A particle in a polyomino of 14 squares with three partitions

A · · · ·
B C D E ·
F G H I J
K L M N ·

A to N are unit squares. Walls of zero thickness stand between G and L, between H and I and between L and M. Bound the lowest eigenvalue λ of the continuum −∇² in the lettered region, with ψ = 0 on its walls. Then bound the probabilities of some well-occupied squares.

Bounds, including those on probabilities, are rounded outwards (lower ones down, upper ones up). Gaps and the probabilities' ranges come from the printed bounds.

Enlarging the region lowers λ, so the enclosing 5×4 box gives λ ≥ π²(1/25 + 1/16) ≥ 1.011. Rounding it into a disc of the same area 14 also lowers it (Faber–Krahn), so λ ≥ 2.4048²π/14 ≥ 1.297. Along a wall-to-wall chord of length ℓ, the kinetic energy is at least π²/ℓ² per unit probability. Summed over the axis-parallel chords through a point, 1/ℓ² is 1/16 + 1/16 = 1/8 in B; 1/16 + 1/9 = 25/144 in D, E and F; 1/9 + 1/9 = 2/9 in H; 1/16 + 1/4 = 5/16 in C and K; 1/9 + 1/4 = 13/36 in G, I, M and N; 1/16 + 1 = 17/16 in A; and no less in J and L. So λ ≥ π²/8 ≥ 1.233.

The inscribed 3×2 rectangle BCDFGH gives λ ≤ 13π²/36 ≤ 3.565. A better trial state mixes the normalized ground states of four rectangles, each extended by zero: u₁ on BCDFGH (3×2, level 3.565), u₂ on ABFK (1×4, level 10.49), u₃ on BCDE (4×1, level 10.49) and u₄ on DHM (1×3, level 10.97). Where they overlap, (∫uᵢuⱼ, ∫∇uᵢ·∇uⱼ) is (0.303, 0.521) for u₁u₂; (0.534, 1.65) for u₁u₃; (0.290, 0.637) for u₁u₄; (0.139, 0.172) for u₂u₃; (0.207, 0.356) for u₃u₄. These are rounded to the safe side, and ψ = 20u₁ + 2u₂ + u₃ + u₄ has ∫ψ² ≥ 464.17 and ∫|∇ψ|² ≤ 1623.98, so λ ≤ 3.499.

Hersch's method gives each shared edge its own number p, and adds p∫ψ² over that edge to the energy on one side and −p∫ψ² on the other, which changes nothing in total. Each square then separates into intervals with these Robin coefficients at their ends (∞ at walls), and λ is at least the lowest square's level. The table gives each interval's two coefficients and its ground state, with rounded constants and coordinates measured within the square, and adds up the exact levels, each rounded down.

square | x ends: ground state | y ends: ground state | level ≥
A | (∞, ∞): sin(πx) | (−2.6, ∞): sinh(2.57(1−y)) | 9.86 − 6.61 = 3.25
B | (∞, −0.3): sin(1.35x) | (−0.1, 2.6): sin(1.08(1−y) + 0.39) | 1.82 + 1.17 = 2.99
C | (0.3, 0.5): cos(0.861x − 0.34) | (−0.1, ∞): sin(1.50(1−y)) | 0.74 + 2.26 = 3.00
D | (−0.5, 1.4): sin(0.392(1−x) + 0.27) | (0.2, ∞): sin(1.69(1−y)) | 0.15 + 2.85 = 3.00
E | (−1.4, ∞): sinh(1.14(1−x)) | (1.3, ∞): sin(2.12(1−y)) | −1.31 + 4.49 = 3.18
F | (∞, −0.3): sin(1.35x) | (1.7, 0.1): sin(1.09y + 0.57) | 1.82 + 1.19 = 3.01
G | (0.3, 0): cos(0.522(1−x)) | (∞, 0.1): sin(1.63y) | 0.27 + 2.66 = 2.93
H | (0, ∞): cos(πx/2) | (1.4, −0.2): sin(0.805y + 0.52) | 2.46 + 0.64 = 3.10
I | (∞, 2.6): sin(2.40x) | (−0.9, −1.3): cosh(1.66y − 0.61) | 5.74 − 2.76 = 2.98
J | (−2.6, ∞): sinh(2.57(1−x)) | (∞, ∞): sin(πy) | −6.61 + 9.86 = 3.25
K | (∞, 2.6): sin(2.40x) | (∞, −1.7): sinh(1.55y) | 5.74 − 2.42 = 3.32
L | (−2.6, ∞): sinh(2.57(1−x)) | (∞, ∞): sin(πy) | −6.61 + 9.86 = 3.25
M | (∞, 1.3): sin(2.12x) | (∞, −1.4): sinh(1.14y) | 4.49 − 1.31 = 3.18
N | (−1.3, ∞): sinh(0.978(1−x)) | (∞, 0.9): sin(1.99y) | −0.96 + 3.97 = 3.01

Hence λ ≥ 2.93, set by G. Subdividing tightens this. Each row below uses the optimal p on its grid for the lower bound, and Rayleigh–Ritz with piecewise biquadratic functions for the upper one. Graded parts grow as 1:3:5:… from both ends.

parts per side | numbers p | functions | lower | upper | gap/upper | time
1 | 16 | 32 | 3.01 | 3.34 | 9.9% | 9 ms
2 equal | 88 | 176 | 3.11 | 3.28 | 5.2% | 20 ms
4 equal | 400 | 800 | 3.182 | 3.264 | 2.5% | 50 ms
8 equal | 1696 | 3392 | 3.217 | 3.257 | 1.2% | 0.2 s
8 graded | 1696 | 3392 | 3.234 | 3.252 | 0.55% | 0.3 s
16 graded | 6976 | 13952 | 3.2449 | 3.2503 | 0.17% | 0.9 s

The certificate's 2.93 closes 84% of the gap between Faber–Krahn's 1.297 and the upper bound 3.2503.

Add a potential ±v where the ground state has probability P. As a trial state it gives λ(±v) ≤ λ ± vP, so with λ ≤ 3.2503, Hersch's lower bounds on λ(+v) and λ(−v) confine P.

place | v | λ(+v) ≥ | λ(−v) ≥ | proved range of P | best trial state
G | 0.5 | 3.3769 | 3.0983 | 25.3% to 30.4% | 27.9%
C | 0.5 | 3.3716 | 3.1035 | 24.2% to 29.4% | 26.9%
H | 0.5 | 3.2959 | 3.1803 | 9.1% to 14.0% | 11.5%
F | 1 | 3.3385 | 3.1164 | 8.8% to 13.4% | 10.9%